Counting the levels of a Song–Lin-type potential for bottom–charm mesons

In the continuum in three dimensions, H = −0.4∇² + V(r), in GeV and GeV⁻¹, for a reduced mass of 1.25, with V(r) = −0.9/√r + 0.5√r. For E = 1.7, 1.4 and 1.1, limit the number N(ℓ) of levels below E with angular momentum ℓ, and the total Σ(2ℓ + 1)N(ℓ).

Limits and their constants are rounded outwards to the digits shown (lower ones down, upper ones up), before being turned into whole counts. The tables' limits and the percentages come from the printed numbers.

In t = ln r, N(ℓ) counts the levels of −d²/dt² − q below −λ², where λ = ℓ + ½ and q = r²(E − V)/0.4. At E = 1.7, q = 0.25(9r^(3/2) + 17r² − 5r^(5/2)), which peaks at r ≈ 9.4 and vanishes at 14.9. As q ≤ 101.75 ≤ 10.5², only ℓ ≤ 9 can count (Hardy). Each nodal interval needs its own share of ∫q₊^p dt, where q₊ = max(q, 0) (Bargmann for p = 1, otherwise Glaser–Martin–Grosse–Thirring):
∫q₊ dt ≈ 129.561, times 1/2, gives N ≤ 64.79/λ
∫q₊² dt ≈ 8895.0, times 3/16, gives N ≤ 1668/λ³
∫q₊⁴ dt ≈ 6.3582×10⁷, times 945/8192, gives N ≤ 7335000/λ⁷
∫√q₊ dt ≈ 19.854, times 2/π, gives N ≤ 12.64, as V is monotonic (Calogero–Cohn)
Solvable wells in t, with y ∝ r^b, give both limits. Morse's c + A(2y − y²) has ⌈(√A − √(λ² − c))/|b| − ½⌉ levels. A negative count means none. Interval arithmetic proves:
(a) Aimed at ℓ = 0, y = (r/9.4)^(3/2) allows q ≥ −2.22 + 99(2y − y²), so N ≥ ⌈6.133 − 2√(λ² + 2.22)/3⌉.
(b) Aimed at ℓ = 6, y = (r/9.4)^(5/4) allows q ≤ 1.76 + 100(2y − y²), so N ≤ ⌈7.500 − 4√(λ² − 1.76)/5⌉ for λ² > 1.76.
(c) Aimed at ℓ = 0, y = (r/8.8)^(5/4) allows q ≤ 110(2y − y²), so N ≤ ⌈7.891 − 4λ/5⌉.
The table has the three integral limits that depend on λ, which are to be rounded down, and the lettered ones, which are to be rounded up. Then come the range that all the limits prove, Calogero and Cohn's included, and the true N from a validated node count.
ℓ | p=1 | p=2 | p=4 | (a) | (b) | (c) | proved | N
0 | 129.6 | 13400 | 939000000 | 5.08 | none | 7.50 | 6–8 | 6
1 | 43.2 | 495 | 430000 | 4.72 | 6.94 | 6.70 | 5–7 | 5
2 | 25.92 | 107 | 12100 | 4.19 | 5.81 | 5.90 | 5–6 | 5
3 | 18.6 | 38.91 | 1150 | 3.59 | 4.91 | 5.10 | 4–5 | 4
4 | 14.4 | 18.4 | 197 | 2.97 | 4.06 | 4.30 | 3–5 | 4
5 | 11.8 | 10.1 | 48.2 | 2.33 | 3.23 | 3.50 | 3–4 | 3
6 | 9.97 | 6.08 | 14.97 | 1.68 | 2.41 | 2.70 | 2–3 | 2
7 | 8.64 | 3.96 | 5.50 | 1.03 | 1.60 | 1.90 | 2 | 2
8 | 7.63 | 2.72 | 2.29 | 0.37 | 0.79 | 1.10 | 1 | 1
9 | 6.82 | 1.95 | 1.06 | −0.28 | −0.02 | 0.30 | 0 | 0
The total, 216, is bracketed by 6 + 15 + 25 + 28 + 27 + 33 + 26 + 30 + 17 = 207 and 8 + 21 + 30 + 35 + 45 + 44 + 39 + 30 + 17 = 269. For ℓ ≤ 9, Bargmann alone allows 1226, and all the integrals 586. Numerically, as λ rises from ½, N drops at λ ≈ 1.37, 3.02, 4.63, 6.21, 7.78 and 9.32. These have Σλ ≈ 32.33 and Σλ³ ≈ 1649, which are 50% and 99% of their Lieb–Thirring limits, 64.79 and 1668.

At E = 1.4, q = 0.25(9r^(3/2) + 14r² − 5r^(5/2)), which peaks at r ≈ 7.0 and vanishes at 11.1. As q ≤ 51.12 ≤ 7.5², only ℓ ≤ 6 can count. The integrals are about 65.845, 2269.0, 4092000 and 14.261, so N ≤ 32.93/λ, 425.5/λ³, 472100/λ⁷ and 9.08.
(a) Aimed at ℓ = 0, y = (r/7)^(3/2) allows q ≥ −0.55 + 48(2y − y²), so N ≥ ⌈4.118 − 2√(λ² + 0.55)/3⌉.
(b) Aimed at ℓ = 0, y = (r/7)^(5/4) allows q ≤ 52(2y − y²), so N ≤ ⌈5.269 − 4λ/5⌉.
ℓ | p=1 | p=2 | p=4 | (a) | (b) | proved | N
0 | 65.9 | 3410 | 60500000 | 3.52 | 4.87 | 4–5 | 4
1 | 21.96 | 127 | 27700 | 3.002 | 4.07 | 4–5 | 4
2 | 13.2 | 27.3 | 774 | 2.37 | 3.27 | 3–4 | 3
3 | 9.41 | 9.93 | 73.4 | 1.73 | 2.47 | 2–3 | 2
4 | 7.32 | 4.67 | 12.7 | 1.07 | 1.67 | 2 | 2
5 | 5.99 | 2.56 | 3.11 | 0.41 | 0.87 | 1 | 1
6 | 5.07 | 1.55 | 0.97 | −0.25 | 0.07 | 0 | 0
The total, 74, is bracketed by 4 + 12 + 15 + 14 + 18 + 11 = 74 and 5 + 15 + 20 + 21 + 18 + 11 = 90.

At E = 1.1, q = 0.25(9r^(3/2) + 11r² − 5r^(5/2)), which peaks at r ≈ 5.0 and vanishes at 8.04. As q ≤ 24.04 ≤ 5.5², only ℓ ≤ 4 can count. The integrals are about 31.433, 508.59, 202570 and 9.9461, so N ≤ 15.72/λ, 95.37/λ³, 23370/λ⁷ and 6.34.
(a) Aimed at ℓ = 0, y = (r/5)^(3/2) allows q ≥ −0.2 + 23(2y − y²), so N ≥ ⌈2.697 − 2√(λ² + 0.2)/3⌉.
(b) Aimed at ℓ = 0, y = (r/5)^(5/4) allows q ≤ 0.04 + 24(2y − y²), so N ≤ ⌈3.420 − 4√(λ² − 0.04)/5⌉.
ℓ | p=1 | p=2 | p=4 | (a) | (b) | proved | N
0 | 31.5 | 763 | 3000000 | 2.24 | 3.06 | 3–4 | 3
1 | 10.5 | 28.3 | 1370 | 1.65 | 2.24 | 2–3 | 2
2 | 6.29 | 6.11 | 38.3 | 1.003 | 1.43 | 2 | 2
3 | 4.50 | 2.23 | 3.64 | 0.34 | 0.63 | 1 | 1
4 | 3.50 | 1.05 | 0.63 | −0.32 | −0.17 | 0 | 0
The total, 26, is bracketed by 3 + 6 + 10 + 7 = 26 and 4 + 9 + 10 + 7 = 30.